The first gap of a non-separable three-dimensional optical lattice, without searching the zone

An atom in the infinite continuum has H = −(∂x² + ∂y² + ∂z²) + V, of period 2π in each coordinate, with

V = −1.5 C₁ − C₂ − C₃ + 0.3 C₄ + 0.2 C₅ + 0.5 C₆ − 0.5 C₇ + 0.4 C₈
C₁ = cos x
C₂ = cos y
C₃ = cos z
C₄ = cos 2y
C₅ = cos 2x cos y
C₆ = cos 2y cos z
C₇ = cos y cos 2z
C₈ = cos x cos y cos 2z

All quantities are dimensionless, and Eₙ(k) is the nth Bloch level. Bound Δ = min E₂(k) − max E₁(k).

Bounds are rounded outwards (lower ones down, upper ones up). Percentages and bounds on Δ come from the printed numbers.

First compare with separable potentials. For factors in [−1, 1], a product falls short of 1 by at most the sum of their shortfalls, and is at most the mean of their squares. Both bounds are exact at the origin:

−1 + cos 2x + cos y ≤ C₅ ≤ 1/2 + (1/4) cos 4x + (1/4) cos 2y
−1 + cos 2y + cos z ≤ C₆ ≤ 1/2 + (1/4) cos 4y + (1/4) cos 2z
−1 + cos y + cos 2z ≤ C₇ ≤ 1/2 + (1/4) cos 2y + (1/4) cos 4z
−2 + cos x + cos y + cos 2z ≤ C₈ ≤ 1/2 + (1/6) cos 2x + (1/6) cos 2y + (1/6) cos 4z
V ≥ V₋ = −1.75 − 1.1 cos x + 0.2 cos 2x − 0.4 cos y + 0.675 cos 2y − 0.5 cos z + 0.4 cos 2z − 0.125 cos 4z
V ≤ V₊ = 1.05 − 1.5 cos x + (1/15) cos 2x + 0.05 cos 4x − 1.5 cos y + (5/12) cos 2y + 0.125 cos 4y − cos z − 0.375 cos 2z + (1/15) cos 4z

Their bands are sums of one-dimensional bands, whose edges are periodic or antiperiodic levels. Leaving out the constants:

axis | V₋: band 1 starts above | V₋: band 2 starts above | V₊: band 1 ends below
x | −0.407 | 0.549 | −0.678
y | −0.104 | 0.288 | −0.604
z | −0.109 | 0.385 | −0.440

So E₁ ≤ 1.05 − 0.678 − 0.604 − 0.44 = −0.672 and, exciting along y, E₂ ≥ −1.75 − 0.407 + 0.288 − 0.109 = −1.978. These bounds overlap, so they don't decide whether there is a gap.

Next put walls at x, y, z = ±π. Every Bloch state is allowed by free (Neumann) walls, and every state within hard (Dirichlet) walls obeys any Bloch condition. So at all k, E₂ is at least the second free level N₂, and E₁ at most the first hard level D₁. The box's states separate by parity. Term by term V ≥ −(1.5×1 + 1×1 + 1×1 + 0.3×1 + 0.2×1 + 0.5×1 + 0.5×1 + 0.4×1) = −5.4, and subdividing the cell proves V ≥ v = −3.43.

The factor cosⁿ(x/2) vanishes on the walls, and has ⟨−∂x²⟩ = n²/(8n − 4) and ⟨cos hx⟩ = n!²/[(n − h)!(n + h)!]. The product with n = 2, 1 and 2 has kinetic energy 1/3 + 1/4 + 1/3, and ⟨C₁⟩ = 2/3, ⟨C₂⟩ = 1/2, ⟨C₃⟩ = 2/3, ⟨C₄⟩ = 0, ⟨C₅⟩ = 1/12, ⟨C₆⟩ = 0, ⟨C₇⟩ = 1/12 and ⟨C₈⟩ = 1/18. So D₁ ≤ −1.252.

N₂ is the least of the second all-even free level and the other parities' lowest ones.

In large bases of sines and cosines, Ritz's method and a Schur complement, with V ≥ −3.43 on the omitted functions, give:

walls | first function | its energy | lowest level | second level
free | 1 | 0 | [−1.411, −1.410] | [0.183, 0.184]
free | sin(z/2) | 0.75 | [−0.417, −0.416] | –
free | sin(y/2) | 0.75 | [−0.69930, −0.69929] | –
free | sin(x/2) | 1 | [−0.165, −0.164] | –
free | sin(y/2) sin(z/2) | 1.5 | [0.392, 0.393] | –
free | sin(x/2) sin(z/2) | 1.75 | [0.873, 0.874] | –
free | sin(x/2) sin(y/2) | 1.75 | [0.640, 0.641] | –
free | sin(x/2) sin(y/2) sin(z/2) | 2.5 | [1.732, 1.733] | –
hard | cos(x/2) cos(y/2) cos(z/2) | −1 | [−1.32003, −1.32002] | –

So N₂ ≥ −0.69930, from the sin(y/2) level, D₁ ≤ −1.32002, and Δ ≥ 0.62072. Conversely, E₂ ≤ −0.69929 at k = (0, 1/2, 0) and E₁ ≥ −1.32003 at (1/2, 1/2, 1/2), so Δ ≤ 0.62074. Reflected in the walls, a box's states are Bloch states, and here the walls lose nothing within the precision. Smaller bases, with at least one function for each level, fall short of that upper bound on Δ as follows.

kinetic energy up to | free functions | N₂ ≥ | D₁ ≤ | Δ ≥ | relative shortfall | time
1 | 11 | −2.70 | −0.99 | −1.71 | 375% | 58 ms
2.5 | 35 | −1.33 | −0.99 | −0.34 | 155% | 0.1 s
5 | 78 | −0.737 | −1.299 | 0.562 | 9.5% | 41 ms
10 | 184 | −0.6999 | −1.3192 | 0.6193 | 0.23% | 51 ms
20 | 471 | −0.69931 | −1.32001 | 0.62070 | 0.0064% | 80 ms

Moving one pair of walls to 0 and 2π gives N₂ ≥ −1.397 and D₁ ≤ −0.102 for x; N₂ ≥ −1.366 and D₁ ≤ −0.664 for y; N₂ ≥ −1.381 and D₁ ≤ −0.36 for z. Each of these fails to separate the bands.